LiB⁷⁺ at a bond length of 1: from a local energy fitted at a few configurations to a proof

An electron moves around two fixed nuclei on the z axis: A, of charge 5, at z = −0.5, and B, of charge 3, at z = 0.5. The boron nucleus is A, not B. The electron's distances are a from A and b from B. E is the ground-state energy. In atomic units, without the constant Coulomb energy between A and B,
  H = −∇²/2 + V, with V = −5/a − 3/b.
A large variational calculation gives E ≈ −15.5477 (computed), and the continuum starts at 0. The task is to prove a lower bound without a basis set.

The configurations are |a − b| ≤ 1 ≤ a + b. Let c = (a² + b² − 1)/(2ab), the cosine of the angle between the directions to A and B. The lowest state is unique and has no nodes, so it is a function of a and b. With Δ = ∇²,
  |∇a|² = 1, |∇b|² = 1, ∇a·∇b = c, Δa = 2/a, Δb = 2/b.

The local energy of φ = exp(−S) is
  W = Hφ/φ = V + ΔS/2 − |∇S|²/2.
For any state ψ of this form, integration by parts gives ⟨ψ|H − W|ψ⟩ = ∫|∇ψ − ψ∇φ/φ|²/2 ≥ 0, so E ≥ inf W (Barta's inequality). Here S must be finite inside the region. It may have cusps, but no kink across a surface, which would add a delta function to W. It is easy to choose the coefficients that maximize the lowest W on a sample of configurations, but that proves nothing, since the optimum tends to push W down wherever it is not sampled. So minimize W numerically to find a counterexample, a simple configuration where W is lower, add it to the sample, and optimize again. The coefficients are rounded one at a time, optimizing the rest again. Rounding can lower W a little. The final bound is a round number just below inf W, and its gap to E comes from the printed numbers. Where W can diverge, the constraint is that its leading coefficient is not negative. Limits are for ε → 0⁺.

Take S = αa + βb + γ ln(1.5 − a + b) + δ(a − b)³ + η ln(1 + a + b), for which
  ∂S/∂a = α + 3δ(a − b)² + η/(1 + a + b) − γ/(1.5 − a + b),
  ∂S/∂b = β − 3δ(a − b)² + η/(1 + a + b) + γ/(1.5 − a + b),
  ΔS = 2α/a + 6δ(a − b)²/a + 2β/b − 6δ(a − b)²/b + 12δ(a − b) − 12δc(a − b) + 2η/(a(1 + a + b)) + 2η/(b(1 + a + b)) − 2η/(1 + a + b)² − 2ηc/(1 + a + b)² − 2γ/(a(1.5 − a + b)) + 2γ/(b(1.5 − a + b)) − 2γ/(1.5 − a + b)² + 2γc/(1.5 − a + b)².
The last three terms of S were picked by scanning about 40 simple ones, with constants sized from the variational wave function. That scan already optimized S over all configurations, and proved E ≥ −15.619 with
  S = 6.51a − 0.921b + 2.87 ln(1.5 − a + b) − 0.046(a − b)³ − 0.446 ln(1 + a + b).
Here the coefficients are found again from a sample, and the known optimum's gap to E sets how finely to round, and when to stop.

Begin with a sample of typical configurations, drawn at random from the variational wave function and moved to the nearest points of a coarse grid:
  a = 0.3, b = 1.1 (on the side of A): W ≈ −19.394 + 3.3333α + 0.90909β − 1.1571γ + 2.0364δ + 1.5152η − (0.70711α + 0.32141β − 0.16769γ + 0.74053δ + 0.42855η)² − (0.62984β + 0.27384γ − 1.2093δ + 0.26243η)²
  a = 0.34, b = 0.74 (on the side of A): W ≈ −18.76 + 2.9412α + 1.3514β − 1.2992γ − 3.2432δ + 1.9873η − (0.70711α − 0.47328β − 0.62126γ + 0.56658δ + 0.11242η)² − (0.52536β + 0.27651γ − 0.25217δ + 0.25258η)²
  a = 0.24, b = 0.84 (on the side of A): W ≈ −24.405 + 4.1667α + 1.1905β − 1.7772γ − 2.5δ + 2.4802η − (0.70711α − 0.41528β − 0.53447γ + 1.2122δ + 0.1403η)² − (0.57231β + 0.27253γ − 0.61809δ + 0.27515η)²
  a = 0.4, b = 0.8 (on the side of A): W ≈ −16.25 + 2.5α + 1.25β − 1.0215γ − 2.55δ + 1.5625η − (0.70711α − 0.22097β − 0.48846γ + 0.44548δ + 0.22097η)² − (0.67169β + 0.35352γ − 0.32241δ + 0.30532η)²
  a = 0.15, b = 1.05 (on the side of A): W ≈ −36.1905 + 6.66667α + 0.952381β − 2.48567γ + 10.6286δ + 3.1746η − (0.707107α + 0.280598β − 0.177712γ + 1.03642δ + 0.448957η)² − (0.649049β + 0.270437γ − 1.57719δ + 0.295022η)²
  a = 0.3, b = 0.9 (on the side of A): W ≈ −20 + 3.3333α + 1.1111β − 1.327γ − 1.8667δ + 1.8519η − (0.70711α − 0.13095β − 0.39907γ + 0.9051δ + 0.26189η)² − (0.69488β + 0.33089γ − 0.75047δ + 0.31585η)²
  a = 0.2, b = 1 (on the side of A): W ≈ −28 + 5α + β − 1.91γ + 3.36δ + 2.5η − (0.707α + 0.0707β − 0.277γ + 1.22δ + 0.354η)² − (0.704β + 0.306γ − 1.35δ + 0.32η)²
  a = 0.1, b = 1.1 (on the axis, on the side of A): W ≈ −52.727 + 10α + 0.90909β − 3.6364γ + 27.273δ + 4.5455η − (0.70711α + 0.70711β + 0.64282η)²
  a = 0.7, b = 1.5 (on the side of A): W ≈ −9.14 + 1.43α + 0.667β − 0.364γ + 0.64δ + 0.476η − (0.707α + 0.586β − 0.0527γ + 0.233δ + 0.404η)² − (0.396β + 0.172γ − 0.76δ + 0.124η)²
The last three were added one at a time, because the fits to smaller samples overshot the computed E by too much.

Round 1. The best coefficients for the sample are about η = −3, δ = 0.59, γ = −13, β = 7.994 and α = −0.757, and the lowest W in it is then −15.360. That is above the computed E, so W must be lower somewhere else.
A counterexample is a = 1 + ε, b = ε (at B), where
  εW → β + 2γ − 3δ + η/2 − 3.
With these coefficients that is −24, so W → −∞. Add it to the sample.

Round 2. The best coefficients for the sample are about η = −0.46, δ = −0.017, γ = 1.8, β = −0.4136 and α = 6.001, and the lowest W in it is then −15.554.
A counterexample is a = 0.995, b = 0.005 (between A and B, on the side of B), where
  W ≈ −605 + 1.005α + 200β + 382.5γ − 573.2δ + 100.5η − (0.7071α − 0.7071β − 2.773γ + 4.158δ)².
With these coefficients that is −30.0. Add it to the sample.

Round 3. The best coefficients for the sample are about η = −0.46, δ = −0.018, γ = 1.85, β = −0.436 and α = 6.024, and the lowest W in it is then −15.556.
A counterexample is a = 0.95, b = 0.05 (between A and B, on the side of B), where
  W ≈ −65.26 + 1.053α + 20β + 26.02γ − 35.24δ + 10.53η − (0.7071α − 0.7071β − 2.357γ + 3.437δ)².
With these coefficients that is −23.73. Add it to the sample.

Round 4. The best coefficients for the sample are about η = −0.46, δ = −0.031, γ = 2.33, β = −0.6615 and α = 6.255, and the lowest W in it is then −15.580.
A counterexample is a = 0.9, b = 0.1 (between A and B, on the side of B), where
  W ≈ −35.556 + 1.1111α + 10β + 8.6168γ − 7.4667δ + 5.5556η − (0.70711α − 0.70711β − 2.0203γ + 2.7153δ)².
With these coefficients that is −17.48. Add it to the sample.

Round 5. The best coefficients for the sample are about η = −0.46, δ = −0.043, γ = 2.8, β = −0.88 and α = 6.4786, and the lowest W in it is then −15.605.
A counterexample is a = ε, b = 1 + ε (at A), where
  εW → α − 2γ/5 + 3δ + η/2 − 5.
With these coefficients that is −0.00040, so W → −∞. Add it to the sample.

Round 6. The best coefficients for the sample are about η = −0.457, δ = −0.043, γ = 2.8, β = −0.881 and α = 6.4778, and the lowest W in it is then −15.606.
A counterexample is a = 0.88, b = 0.12 (between A and B, on the side of B), where
  W ≈ −30.682 + 1.1364α + 8.3333β + 6.0733γ − 3.3509δ + 4.7348η − (0.70711α − 0.70711β − 1.9111γ + 2.4505δ)².
With these coefficients that is −15.741. Add it to the sample.

Round 7. The best coefficients for the sample are about η = −0.457, δ = −0.045, γ = 2.87, β = −0.9144 and α = 6.512, and the lowest W in it is then −15.609.
A counterexample is a = 1/ε + 1, b = 1/ε (far away, on the axis, on the side of B), where
  W → −α²/2 − αβ − β²/2.
With these coefficients that is −15.667. Add it to the sample.

Round 8. The best coefficients for the sample are about η = −0.445, δ = −0.044, γ = 2.856, β = −0.911 and α = 6.4985, and the lowest W in it is then −15.611.
A counterexample is a = 0.3, b = 1 (on the side of A), where
  W ≈ −19.6667 + 3.33333α + β − 1.23623γ − 0.14δ + 1.66667η − (0.707107α + 0.106066β − 0.2732γ + 0.88353δ + 0.353553η)² − (0.699107β + 0.317776γ − 1.02769δ + 0.303959η)².
With these coefficients that is −15.620. Add it to the sample.

Round 9. The best coefficients for the sample are about η = −0.448, δ = −0.048, γ = 2.9, β = −0.9394 and α = 6.528, and the lowest W in it is then −15.616.
A counterexample is a = 0.19, b = 0.86 (on the side of A), where
  W ≈ −29.804 + 5.2632α + 1.1628β − 2.2477γ − 1.2572δ + 3.06η − (0.70711α − 0.48532β − 0.54951γ + 1.6058δ + 0.10819η)² − (0.51426β + 0.23698γ − 0.69255δ + 0.25086η)².
With these coefficients that is −15.624. Add it to the sample.

Round 10. The best coefficients for the sample are about η = −0.446, δ = −0.047, γ = 2.88, β = −0.928 and α = 6.5169, and the lowest W in it is then −15.618.
No configuration is much lower now. With S = 6.5169a − 0.928b + 2.88 ln(1.5 − a + b) − 0.047(a − b)³ − 0.446 ln(1 + a + b), the inequality W ≥ −15.62, with its denominators cleared, was verified rigorously for all configurations by Bernstein subdivision. That proves E ≥ −15.62, which leaves a gap of 0.072 to the computed E. This bound is worse than the −15.619 that the scan had already proved. Without rounding, the lowest W in the sample could reach −15.616 (computed). So no coefficients can give more than about that, and the rest of the gap needs more terms.